Where the heavier nuclei go in HeH₄⁵⁺ as a piece of the face-centred cubic lattice

Sites 1–5 are fixed at (0,0,0), (1,0,1), (2,0,0), (3,0,1) and (4,1,1), in units of 1.1/√2. Arrangement I has He on 1; II has He on 2; III has He on 3; IV has He on 4; V has He on 5. The other sites hold protons. An electron in ℝ³ has H = −½Δ − Σ Zᵢ/rᵢ in atomic units, Zᵢ being the 5 charges and rᵢ its distances to them. How do I, II, III, IV and V rank by the ground energy E, and by E + U with the nuclear repulsion U?

Bounds are rounded outwards (lower ones down, upper ones up). Differences and the percentage come from the printed bounds.

First, each one's point group, its repulsion, and the upper bound from an atomic orbital exp(−Zᵢrᵢ) on the best site:
I (C₁): U = 5/1.1 + 3/√2.42 + 1/√3.63 + 3/√6.05 + 2/3.3 is in [8.824525, 8.824526]. Site 1 feels the potential 1/1.1 + 1/1.56 + 1/2.46 + 1/3.3 ≈ 2.26, and gives E ≤ −4.22.
II (C₁): U = 6/1.1 + 3/√2.42 + 1/√3.63 + 3/√6.05 + 1/3.3 is in [9.430586, 9.430587]. Site 2 feels the potential 2/1.1 + 1/1.56 + 1/2.46 ≈ 2.87, and gives E ≤ −4.79.
III (C₁): U = 6/1.1 + 3/√2.42 + 2/√3.63 + 2/√6.05 + 1/3.3 is in [9.548892, 9.548893]. Site 3 feels the potential 2/1.1 + 1/1.56 + 1/1.91 ≈ 2.98, and gives E ≤ −4.90.
IV (C₁): U = 6/1.1 + 3/√2.42 + 1/√3.63 + 3/√6.05 + 1/3.3 is in [9.430586, 9.430587]. Site 4 feels the potential 2/1.1 + 1/1.56 + 1/2.46 ≈ 2.87, and gives E ≤ −4.79.
V (C₁): U = 5/1.1 + 2/√2.42 + 2/√3.63 + 3/√6.05 + 2/3.3 is in [8.706565, 8.706566]. Site 5 feels the potential 1/1.1 + 1/1.91 + 1/2.46 + 1/3.3 ≈ 2.14, and gives E ≤ −4.10.

By Lieb's monotonicity theorem, E can't fall if none of the 10 distances shrinks. No matching of equal nuclei does that for any two of I, II, III, IV and V.

Write E = −k²/2. Relative to −½Δ + k²/2, each k/rᵢ has the eigenvalue 1/n on the nth shell of Sturmians (hydrogen orbitals with exponent k) about its site. Raising these to 1/(N+1) past shell N can only strengthen the attraction, and dropping them only weaken it, so finite matrices enclose E (Birman–Schwinger). The table has these enclosures, and how many of the 10 pairs they order.
N | I | II | III | IV | V | by E | by E+U | time
2 | [−5.74, −3.34] | [−5.88, −3.68] | [−5.89, −3.73] | [−5.87, −3.62] | [−5.72, −3.19] | 0 | 0 | 0.1 s
4 | [−4.76, −4.20] | [−5.12, −4.66] | [−5.19, −4.80] | [−5.10, −4.64] | [−4.64, −4.09] | 3 | 0 | 0.2 s
6 | [−4.61, −4.43] | [−5.02, −4.88] | [−5.11, −5.00] | [−5.00, −4.86] | [−4.48, −4.31] | 6 | 6 | 0.6 s
9 | [−4.559, −4.504] | [−4.988, −4.946] | [−5.085, −5.050] | [−4.964, −4.921] | [−4.436, −4.381] | 9 | 6 | 7.7 s

N = 9 leaves open II/IV in E, and I/V, II/III, II/IV, III/IV in E + U. The ground state is invariant under its point group, and the same shells give a floor ρ under the second invariant level. So an invariant Gaussian trial function with variance σ² has Temple's E ≥ ⟨H⟩ − σ²/(ρ − ⟨H⟩).
I: 565 functions (17 s) give E ≤ ⟨H⟩ ≤ −4.538320 and σ² ≤ 0.000147; with ρ = −3.69, E(I) ≥ −4.538320 − 0.000147/0.84832 ≥ −4.53850.
II: 565 functions (18 s) give E ≤ ⟨H⟩ ≤ −4.972589 and σ² ≤ 0.000150; with ρ = −3.6, E(II) ≥ −4.972589 − 0.000150/1.372589 ≥ −4.97270.
III: 565 functions (16 s) give E ≤ ⟨H⟩ ≤ −5.0713977 and σ² ≤ 0.000150; with ρ = −3.47, E(III) ≥ −5.0713977 − 0.000150/1.6013977 ≥ −5.071492.
IV: 565 functions (16 s) give E ≤ ⟨H⟩ ≤ −4.9482359 and σ² ≤ 0.000128; with ρ = −3.67, E(IV) ≥ −4.9482359 − 0.000128/1.2782359 ≥ −4.94834.
V: 565 functions (18 s) give E ≤ ⟨H⟩ ≤ −4.414947 and σ² ≤ 0.000115; with ρ = −3.74, E(V) ≥ −4.414947 − 0.000115/0.674947 ≥ −4.41512.

With the best bounds above, the differences in E are II − III in [0.09869, 0.09891], IV − II in [0.02424, 0.02447], I − IV in [0.40973, 0.41002] and V − I in [0.12320, 0.12356]. So III < II < IV < I < V. The widest enclosure is 0.027% of the least difference between III and V, 0.6562777. The differences in E + U are V − I in [0.00523, 0.00560], II − V in [0.16626, 0.16656], III − II in [0.01940, 0.01961] and IV − III in [0.00475, 0.00496]. So I < V < II < III < IV. I beats V and III beats IV in spite of more repulsion.